Cutting a 12-site piece of the triangular lattice into fragments: lower bounds in the attractive Hubbard model

The sites, with one orbital each, lie on a triangular grid:

   1
 2   3   4   5
       6       7
 8   9  10  11
  12

The 16 nearest-neighbour bonds are 1–2–3–4–5, 8–9–10–11, 1–3, 3–6, 4–6, 5–7, 6–9, 6–10, 7–11, 8–12 and 9–12. The Hamiltonian is H = −t Σ hᵢⱼ + U Σ nᵢ↑nᵢ↓, where hᵢⱼ = Σσ (c†ᵢσ cⱼσ + h.c.) hops along a bond. Here t = 1 and U = −4, so energies are in units of t.

We bound E₀, the lowest energy of this finite lattice model with six electrons, using interacting pieces of at most five sites.

Bounds are rounded outwards (lower ones down, upper ones up, after a tiny safety margin that can shift even round values). Gaps and percentages come from the printed numbers.

From above, the best determinant found gives −17.777 and a Lanczos vector of spin 0 over 48,400 determinants gives E₀ ≤ −19.037, with a hopping energy of −11.6. For a lower bound, put xᵢ = nᵢ − 1 and qᵢ = xᵢ²/2. Since Σxᵢ = −6, the on-site terms equal −4Σqᵢ + 12, and any multiple μ(Σxᵢ + 6) can be subtracted. If H is cut into pieces, E₀ is at least the sum of their lowest eigenvalues, each taken over all electron numbers N and spins S (Anderson's bound).

Start with the bonds. Each term is shared equally among those of the 16 pieces that contain it. Here μ = −1.8, which leaves a constant of 22.8. Like pieces share a row.

piece | how many | N, S | energy ≥
−h₁₂ − 2(q₁ + q₂) + 0.9(x₁ + x₂) | 4 | 0, 0 | −3.801
−h₁₃ − 2q₁ − q₃ + 0.9x₁ + 0.45x₃ | 4 | 2, 0 | −2.980
−h₃₄ − q₃ − (4/3)q₄ + 0.45x₃ + 0.6x₄ | 4 | 2, 0 | −2.677
−h₃₆ − (q₃ + q₆) + 0.45(x₃ + x₆) | 2 | 2, 0 | −2.562
−h₄₅ − (4/3)q₄ − 2q₅ + 0.6x₄ + 0.9x₅ | 2 | 0, 0 | −3.167

So E₀ ≥ 22.8 − 4×3.801 − 4×2.980 − 4×2.677 − 2×2.562 − 2×3.167 = −26.490. The pieces' ground states disagree: ⟨q₄⟩ is 0.322 in {3, 4} but 0.500 in {4, 5} (the symmetry-averaged trial state has 0.411). Moving a little of a term to the piece where it contributes the higher energy raises the sum.

The next table tunes the shares, then adds a free-electron piece that spans the whole graph (its minimum is −Σ|one-electron levels|), and then lets overlapping pieces trade terms Sᵢ·Sⱼ, xᵢxⱼ and longer hops that cancel in the sum. Each entry has its own tuned μ. A piece that lies inside a larger one is dropped.

pieces | how many | sites in each | equal | tuned | free piece | trades | gap/hopping energy | seconds
bonds | 16 | 2 | −26.47 | −24.38 | −22.78 | −22.78 | 32% | 0.7
stars (a site and its neighbours) | 8 | 3–5 | −22.29 | −20.33 | −20.28 | −19.80 | 6.6% | 1.9
connected triples | 23 | 3 | −25.00 | −22.29 | −21.58 | −20.75 | 15% | 2.7
connected sets of four | 36 | 4 | −23.83 | −20.91 | −20.75 | −20.12 | 9.3% | 7.3

For the stars, the three steps remove 60%, 2% and 15% of the equal shares' gap.

Here is a whole certificate on the stars, with the shares from the column “free piece” rounded. Here μ = −0.8, which leaves a constant of 16.8. Copies are images under the symmetries of H. A piece's slack is its mean in the symmetry-averaged trial state less its bound.

piece | copies | N, S | energy ≥ | slack
−(h₁₂ + h₁₃ + h₂₃) − 0.6h₃₄ − 0.45h₃₆ − 0.1h₄₆ − 4(q₁ + q₂) − 3.85q₃ − 0.85q₄ + 0.1q₆ + 0.8(x₁ + x₂) + 0.75x₃ − 0.05(x₄ + x₆) | 2 | 2, 0 | −9.480 | 0.101
−0.3h₃₄ − 0.5h₄₅ − 0.2h₄₆ − 0.05q₃ − 2.65q₄ − 0.9q₅ + 0.35x₄ + 0.1x₅ | 2 | 4, 0 | −2.520 | 0.171
−0.05(h₃₄ + h₉,₁₀) − 0.5(h₃₆ + h₄₆ + h₆₉ + h₆,₁₀) − 0.1(q₃ + q₉) − 0.65(q₄ + q₁₀) − 4.2q₆ + 0.05(x₄ + x₁₀) + 0.65x₆ | 1 | 4, 0 | −4.267 | 0.262
−0.25h₄₅ − 0.45h₅₇ + 0.15q₄ − 2.55q₅ − 0.8q₇ + 0.15x₄ + 0.3x₅ + 0.2x₇ | 2 | 2, 0 | −2.252 | 0.082
−0.4(h₅₇ + h₇,₁₁) − 0.55(q₅ + q₁₁) − 2.4q₇ + 0.15(x₅ + x₁₁) + 0.25x₇ | 1 | 2, 0 | −2.448 | 0.094
−0.05(h₃₄ + h₃₆ + h₆₉ + h₉,₁₀) − 0.25(h₄₅ + h₁₀,₁₁) − 0.2(h₄₆ + h₆,₁₀) − 0.15(h₅₇ + h₇,₁₁) + 0.05(x₃ + x₉) + 0.3(x₄ + x₁₀) + 0.25(x₅ + x₆ + x₁₁) + 0.15x₇ | 1 | free | −1.934 | 0.251

So E₀ ≥ 16.8 − 2×9.480 − 2×2.520 − 4.267 − 2×2.252 − 2.448 − 1.934 = −20.353. The slacks of all copies add up to 1.315, which is this certificate's gap up to rounding, and 26% of that lies in the piece on {3, 4, 5, 6} and its image. The best entry in the table of all the cuts gives −19.80 ≤ E₀ ≤ −19.037.